Weighted Anderson clusters for the spin-½ Heisenberg chain of linked pentagons

Each cell n ∈ ℤ has spins aₙ, bₙ, cₙ, dₙ and fₙ of length ½ (ħ = 1), and

H = Σₙ [aₙ·bₙ + bₙ·dₙ + dₙ·fₙ + aₙ·cₙ + cₙ·fₙ + fₙ·aₙ₊₁].

Bound the ground-state energy per cell, e, by sharing each coupling among its copies in a finite cluster, equally and then optimally.

Gaps come from the printed, rounded bounds.

If the translates of K add up to H, then e is at least K's lowest level. All bounds are verified and rounded outwards. On the consecutive sites a₁, b₁, c₁, d₁, f₁, a₂ (written a₁…a₂), equal shares give

K = a₁·b₁ + b₁·d₁ + d₁·f₁ + a₁·c₁ + c₁·f₁ + f₁·a₂.

The sectors of K begin at −2.5 for total spin 0 (5 multiplets), −2.134 for 1 (9), −0.651 for 2 (5) and 1.5 for 3 (1). So e ≥ −2.5.

On a₁…b₂, equal shares give

K = (1/2) (a₁·b₁ + a₂·b₂) + b₁·d₁ + d₁·f₁ + a₁·c₁ + c₁·f₁ + f₁·a₂.

The sectors of K begin at −2.5413 for total spin ½ (14 multiplets), −1.723 for 3/2 (14), −0.670 for 5/2 (6) and 1.5 for 7/2 (1). So e ≥ −2.542.

The lowest multiplet has ⟨a₁·b₁⟩ = −0.0002 and ⟨a₂·b₂⟩ = −0.35. To first order, moving part of a positive coupling to a copy with a higher mean raises the level. Optimizing and rounding gives

K = 0.8 a₁·b₁ + 0.2 a₂·b₂ + b₁·d₁ + d₁·f₁ + a₁·c₁ + c₁·f₁ + f₁·a₂.

The sectors of K begin at −2.4865 for total spin ½, −1.962 for 3/2, −0.658 for 5/2 and 1.5 for 7/2. So e ≥ −2.487.

Matrix-product states of bond dimension χ give e ≤ −1.861 (χ = 2), −2.170 (χ = 4), −2.202 (χ = 8), −2.207 (χ = 16) and −2.208 (χ = 32 to 48). For 14 of the 36 clusters tried, picked by their results, the table has the lower bound with equal shares, that level's total spin, and the bound with optimized shares. A gap is the distance to −2.208 as a fraction of |e| ≈ 2.208.

cluster | spins | states | equal shares | total spin | gap | optimized | gap | time
a₁…a₂ | 6 | 64 | −2.5 | 0 | 13% | −2.5 | 13% | 0.02 s
f₁…a₃ | 7 | 128 | −2.294 | ½ | 3.9% | −2.294 | 3.9% | 0.02 s
a₁…c₂ | 8 | 256 | −2.355 | 1 | 6.7% | −2.295 | 3.9% | 0.04 s
b₁…d₂ | 8 | 256 | −2.672 | 0 | 21% | −2.672 | 21% | 0.02 s
c₁…f₂ | 8 | 256 | −2.355 | 1 | 6.7% | −2.295 | 3.9% | 0.04 s
d₁…a₃ | 8 | 256 | −2.557 | 0 | 16% | −2.294 | 3.9% | 0.06 s
f₁…b₃ | 8 | 256 | −2.557 | 0 | 16% | −2.294 | 3.9% | 0.05 s
c₁…a₃ | 9 | 512 | −2.564 | ½ | 16% | −2.289 | 3.7% | 0.06 s
a₁…f₂ | 10 | 1024 | −2.458 | 0 | 11% | −2.272 | 2.9% | 0.1 s
a₁…a₃ | 11 | 2048 | −2.305 | ½ | 4.4% | −2.250 | 1.9% | 0.2 s
f₁…a₄ | 12 | 4096 | −2.310 | 0 | 4.6% | −2.250 | 1.9% | 0.3 s
d₁…a₄ | 13 | 8192 | −2.401 | ½ | 8.7% | −2.249 | 1.9% | 0.6 s
c₁…a₄ | 14 | 16384 | −2.377 | 1 | 7.7% | −2.239 | 1.4% | 2 s
f₁…c₄ | 14 | 16384 | −2.377 | 1 | 7.7% | −2.239 | 1.4% | 2 s

So −2.239 ≤ e ≤ −2.208. The lower bound comes from the row f₁…c₄, whose shares are listed below. The cluster b₁…d₂, which cuts a₁·b₁, a₁·c₁ on the left and d₂·f₂, c₂·f₂ on the right, leaves an optimized gap of 0.464, which is 5.4 times the 0.086 of d₁…a₃, which cuts b₁·d₁, c₁·f₁ on the left and a₃·b₃, a₃·c₃ on the right.

On f₁…c₄, the rounded shares below, listed from left to right, prove e ≥ −2.239. At the optimum, some state of the lowest level gives all copies of a term one mean. The means are uncertified.

term | copies' means at equal shares | new shares | common mean at the optimum | trial state
aₙ·bₙ | −0.11, −0.09, −0.47 | 0.41, 0.56, 0.03 | −0.158 | −0.147
bₙ·dₙ | −0.68, −0.70 | 0.55, 0.45 | −0.675 | −0.682
dₙ·fₙ | −0.20, −0.16 | 0.54, 0.46 | −0.148 | −0.147
aₙ·cₙ | −0.18, −0.26, −0.47 | 0.32, 0.6, 0.08 | −0.398 | −0.397
cₙ·fₙ | −0.55, −0.59 | 0.53, 0.47 | −0.408 | −0.397
fₙ·aₙ₊₁ | −0.68, −0.34, −0.22 | 0.09, 0.66, 0.25 | −0.453 | −0.439

Periodic rings have the uncertified energies per cell −2.2612 for 2 cells (below [−2.239, −2.208]) and −2.1816 for 3 (above).

With coupling J on fₙ·aₙ₊₁, the cluster a₁…b₂ has these rounded best shares. The upper bounds use χ ≤ 16.

J | equal-share bound | shares of aₙ·bₙ | e ≥ | e ≤
0.25 | −2.266 | 1, 0 | −2.013 | −1.932
0.5 | −2.320 | 1, 0 | −2.169 | −2.011
1.5 | −2.845 | 0.75, 0.25 | −2.825 | −2.446
2 | −3.179 | 0.7, 0.3 | −3.173 | −2.719